Three spinless fermions on a ring with a barrier

Three spinless fermions (ħ = m = 1) move in the continuum on a ring of circumference 6, with −3 ≤ x ≤ 3, in the potential v(x) = χ[−0.5, 0.5], where χ is 1 on its interval and 0 elsewhere. They have the Gaussian repulsion w(r) = 4 exp(−4r²) along the chord r = (6/π)|sin(πΔx/6)|. E is the lowest level without flux. What does a flux Φ of half a quantum do?

Bounds, including those on one-particle levels, are rounded outwards (lower ones down, upper ones up). Tabulated gaps come from the printed numbers.

The lowest one-particle levels are:
Φ | orbital | free wavenumber | energy to first order in v | certified at least
0 | 1 | 0 | 0 + 0.167 | 0.092
0 | 2, 3 | ±(1/3)π | 0.548 + 0.167 ± 0.138 | 0.573, 0.847
0 | 4, 5 | ±(2/3)π | 2.193 + 0.167 ± 0.069 | 2.282, 2.469
0 | 6, 7 | ±π | 4.935 + 0.167 ± 0 | 5.094, 5.124
½ | 1, 2 | ±(1/6)π | 0.137 + 0.167 ± 0.159 | 0.143, 0.371
½ | 3, 4 | ±(1/2)π | 1.234 + 0.167 ± 0.106 | 1.287, 1.539
Dropping w gives E ≥ 0.092 + 0.573 + 0.847 = 1.512.

A preliminary trial state gives E ≤ 1.73. Bazley's inequality w ≥ P[P(w + c)⁻¹P]⁻¹P − c holds for any projection P and shift c > 0. If P keeps the orbital products with energy under the cutoff 1.73 + 3c, all others stay at or above 1.73, and a finite matrix gives the bound. Projected singly, the pairs in the orbitals (1,2,3), even or odd under exchange, would trade means for harmonic means:
pair | number | ⟨w⟩ | 1/⟨1/(w + 0.3)⟩ − 0.3
(1,2) odd | 1 | 0.625 − 0.581 ≈ 0.044 | 0.014
(1,3) odd | 1 | 0.529 − 0.469 ≈ 0.060 | 0.018
(2,3) odd | 1 | 0.434 − 0.292 ≈ 0.142 | 0.044
First order is about 1.512 + 0.044 + 0.060 + 0.142 ≈ 1.758. The cutoff 2.63 keeps one state and gives 1.590. The best trial state's main configurations in the first eight orbitals have these uncertified weights.
orbitals | energy | in that matrix's lowest state | in the best trial state
(1,2,3) | 0.092 + 0.573 + 0.847 = 1.512 | 1.0000 | 0.9934
(1,4,5) | 0.092 + 2.282 + 2.469 = 4.843 | left out | 0.0034
(1,3,4) | 0.092 + 0.847 + 2.282 = 3.221 | left out | 0.0011
(1,6,7) | 0.092 + 5.094 + 5.124 = 10.310 | left out | 0.0005
(2,4,6) | 0.573 + 2.282 + 5.094 = 7.949 | left out | 0.0003
(2,5,7) | 0.573 + 2.469 + 5.124 = 8.166 | left out | 0.0002
all others | – | under 0.0005 | 0.0011

Rayleigh–Ritz gives upper bounds, and gaps are relative to w's effect, 0.214.
c | cutoff | states | lower | upper | gap | time
0.3 | 2.63 | 1 | 1.59 | 1.77 | 84% | 40 ms
0.5 | 3.23 | 4 | 1.61 | 1.76 | 70% | 50 ms
1.5 | 6.23 | 14 | 1.677 | 1.743 | 31% | 60 ms
3 | 10.73 | 37 | 1.709 | 1.732 | 11% | 70 ms
7 | 22.73 | 132 | 1.7229 | 1.7269 | 1.9% | 90 ms
15 | 46.73 | 448 | 1.72559 | 1.72573 | 0.065% | 0.22 s
30 | 91.73 | 1327 | 1.725666 | 1.725688 | 0.010% | 1.7 s
So 1.725666 ≤ E ≤ 1.725688. Even without w, the enclosures of the orbital energies would leave a gap of 2.0×10⁻⁵. The trial state has ⟨Σw⟩ ≈ 0.183 and largest natural occupations 0.999, 0.995, 0.995, 0.004.

The same method encloses the other state.
state | bound without w | main orbitals and weight | lower | upper | minus E
lowest level at Φ = ½ | 1.801 | (1,2,3), 99% | 2.009526 | 2.009546 | [0.283838, 0.283880]
The flux raises the ground state by between 0.283838 and 0.283880.

Other repulsions give:
w | ground state at Φ = 0 | at Φ = ½ | shift
0.4 exp(−4r²) | [1.53774, 1.53777] | [1.82646, 1.82649] | [0.28869, 0.28875]
exp(−4r²) | [1.57272, 1.57276] | [1.86064, 1.86067] | [0.28788, 0.28795]
2 exp(−4r²) | [1.62748, 1.62755] | [1.91405, 1.91409] | [0.28650, 0.28661]
6 exp(−4r²) | [1.81127, 1.81144] | [2.09260, 2.09275] | [0.28116, 0.28148]